One electron in LiH₂⁴⁺, with neighbouring nuclei 0.5 bohr apart

Nuclei of charges 3, 1 and 1 are fixed at the corners of an equilateral triangle of side 0.5 bohr. In atomic units and in the continuum, an electron has h = −∇²/2 − Σ Zₖ/rₖ. Bound its lowest level E.

Final and intermediate bounds are rounded outwards (lower ones down, upper ones up), with their coefficients and those of P rounded in the safe direction. Gaps come from the printed bounds.

1. The united atom. With kinetic shares 3/5, 1/5, 1/5, h is an average of atoms of charge 5, so E ≥ −5²/2 = −12.5.

2. One function on each nucleus. With K = (κ² − ∇²)/2, each 1/rₖ is K/κ on e^(−κrₖ) and at most K/(2κ) on its K-orthogonal complement (Coulomb Sturmians). In K's inner product their normalized overlap is S = (1 + κd)e^(−κd) at distance d. So h's nth level is at least −κ²/2 if Σ Zₖ + λₙ ≤ 2κ, where λₙ is the nth largest eigenvalue of SₖₗZₗ.
At κ = 4.22, S is at most 0.3771 (d = 0.5), and λ₁ is at most the largest row sum with the weights 1, 0.55, 0.55:
nucleus 1: 3 + 1.1·0.3771 ≤ 3.415
nuclei 2 and 3: 1 + (3.55·0.3771)/0.55 ≤ 3.435
As 5 + 3.435 ≤ 2·4.22, E ≥ −4.22²/2 ≥ −8.905.

3. Sharing between pairs of nuclei. Take a charge 1 from each end of 1–2, 1–3, and share the kinetic energy in proportion to charge. That makes h an average of diatomics h′ with charges 5/2 and 5/2, and of atoms of charge 5 with weight 1/5. Let R be a diatomic's length, and r₁ and r₂ the distances to its ends. Put ξ = (r₁ + r₂)/R, η = (r₂ − r₁)/R, x = η² and ψ = (ξ + c)^σ·e^(−pξ)P(x), with σ = 5R/(2p) − 1. Then h′ψ/ψ + 2p²/R² = (GP/P − f)/(2r₁r₂), where y = 1/(ξ + c),
f = σ[2pc + σ + 1 − 2(p(c² − 1) + cσ)y + (σ − 1)(c² − 1)y²] and GP = (1 − x)(p²P − 2P′ − 4xP″) + 4xP′.
By Barta's inequality, P > 0 and GP ≥ P·max f prove that h′ is at least −2p²/R². P comes from the power series, and a polynomial is nonnegative on [0, 1] if its coefficients' running sums are.
R = 0.5, p = 1.03: σ = 2.5/2.06 − 1 ≈ 0.21359, and c = 0.9 gives f ≤ 0.656 + 0.002y + 0.032y² ≤ 0.666 for 0 < y ≤ 1/1.9. P = 1 + 0.19x + 0.01x² has GP − 0.666P = 0.0149 + 0.034131x + 0.002378x² − 0.010609x³, with running sums 0.0149, 0.049031, 0.051409, 0.0408. So h′ ≥ −2·1.03²/0.5² ≥ −8.488.
Hence E ≥ −0.2·(25/2) − 0.8·8.488 ≥ −9.291.

4. A trial state. Put (2 + s)e^(−s) at nucleus 1, with s = 4.5r. Its kinetic energy is (7/26)·4.5², and its potential is 4.5·v(s), with v = 1/s − (1/s + 33/26 + 7s/13 + s²/13)e^(−2s).
Charge 3 at the centre: v = 19/26.
Charge 2 at distance 0.5: s = 2.25 and v ≥ 0.40762.
So E ≤ (7/26)·4.5² − 4.5·(3·(19/26) + 2·0.40762) ≤ −8.082.

Result: −8.905 ≤ E ≤ −8.082. Relative to the trial state's total binding, 8.082, the gaps are 54.7% (united atom), 10.2% (Sturmians) and 15.0% (pairs of nuclei). A Gaussian basis gives −8.357 (uncertified), 0.548 above the lower bound and 0.275 below the upper. The nuclei repel by 7/0.5 = 14, so the total is at least 5.095, above the −9/2 of separated nuclei.

Second case. Nuclei of charges 3, 1 and 1 are fixed at the corners of an equilateral triangle of side 2 bohr.

1. The united atom. As in the last case.

2. A ball around each nucleus. For any vector field F, −∇² ≥ div F − F². Take F outward, of size Z(1 − x²) with x = r/a, in disjoint balls of radius a, and zero outside. In a ball that leaves the potential −W, with W ≤ Z²(1 − x²)²/2 + 2Zx/a + Σ Zₖ/(dₖ − ax), summed over the other nuclei at distances dₖ. That sum is convex, so it lies below its chord. The resulting quartic is convex for x ≥ 0.6, and below that x² − x⁴/2 ≥ 0.82x². Outside the balls the attraction is harmonic, so it peaks on a surface, where it's below W. Hence E ≥ −max W.
Nucleus 1, a = 1.3: the chord runs from 2/2 = 1 to 2/0.7 ≤ 2.858, so
W ≤ 5.5 + 6.474x − 9x² + 9x⁴/2 ≤ max(5.5 + 6.474²/(4·7.38), 7.474) = 7.474.
Nuclei 2 and 3, a = 0.7: the chord runs from 4/2 = 2 to 4/1.3 ≤ 3.077, so
W ≤ 2.5 + 3.935x − x² + x⁴/2 ≤ max(2.5 + 0.6·3.935 − 0.36·0.82, 5.935) = 5.935.
So E ≥ −7.474.

3. A trial state. Put e^(−s) at nucleus 1, with s = 3r. Its kinetic energy is (1/2)·3², and its potential is 3·v(s), with v = 1/s − (1/s + 1)e^(−2s).
Charge 3 at the centre: v = 1.
Charge 2 at distance 2: s = 6 and v ≥ 0.16665.
So E ≤ (1/2)·3² − 3·(3 + 2·0.16665) ≤ −5.499.

Result: −7.474 ≤ E ≤ −5.499. Relative to the trial state's total binding, 5.499, the gaps are 127% (united atom) and 35.9% (balls). The nuclei repel by 7/2 = 3.5, so the total is at least −3.974, above the −9/2 of separated nuclei.

Third case. Nuclei of charges 3, 1 and 1 are fixed at the corners of an equilateral triangle of side 3 bohr.

1. The united atom. As in the last case.

2. A ball around each nucleus.
Nucleus 1, a = 1.95: the chord runs from 2/3 ≤ 0.6667 to 2/1.05 ≤ 1.905, so
W ≤ 5.1667 + 4.316x − 9x² + 9x⁴/2 ≤ max(5.1667 + 4.316²/(4·7.38), 4.9827) ≤ 5.798.
Nuclei 2 and 3, a = 1.05: the chord runs from 4/3 ≤ 1.334 to 4/1.95 ≤ 2.052, so
W ≤ 1.834 + 2.623x − x² + x⁴/2 ≤ max(1.834 + 0.6·2.623 − 0.36·0.82, 3.957) = 3.957.
So E ≥ −5.798.

3. A trial state. Put e^(−s) at nucleus 1, with s = 3r. Its kinetic energy is (1/2)·3², and its potential is 3·v(s), with v = 1/s − (1/s + 1)e^(−2s).
Charge 3 at the centre: v = 1.
Charge 2 at distance 3: s = 9 and v ≥ 0.11111.
So E ≤ (1/2)·3² − 3·(3 + 2·0.11111) ≤ −5.166.

Result: −5.798 ≤ E ≤ −5.166. Relative to the trial state's total binding, 5.166, the gaps are 142% (united atom) and 12.2% (balls). The nuclei repel by 7/3 ≥ 2.333, so the total is at least −3.465, above the −9/2 of separated nuclei.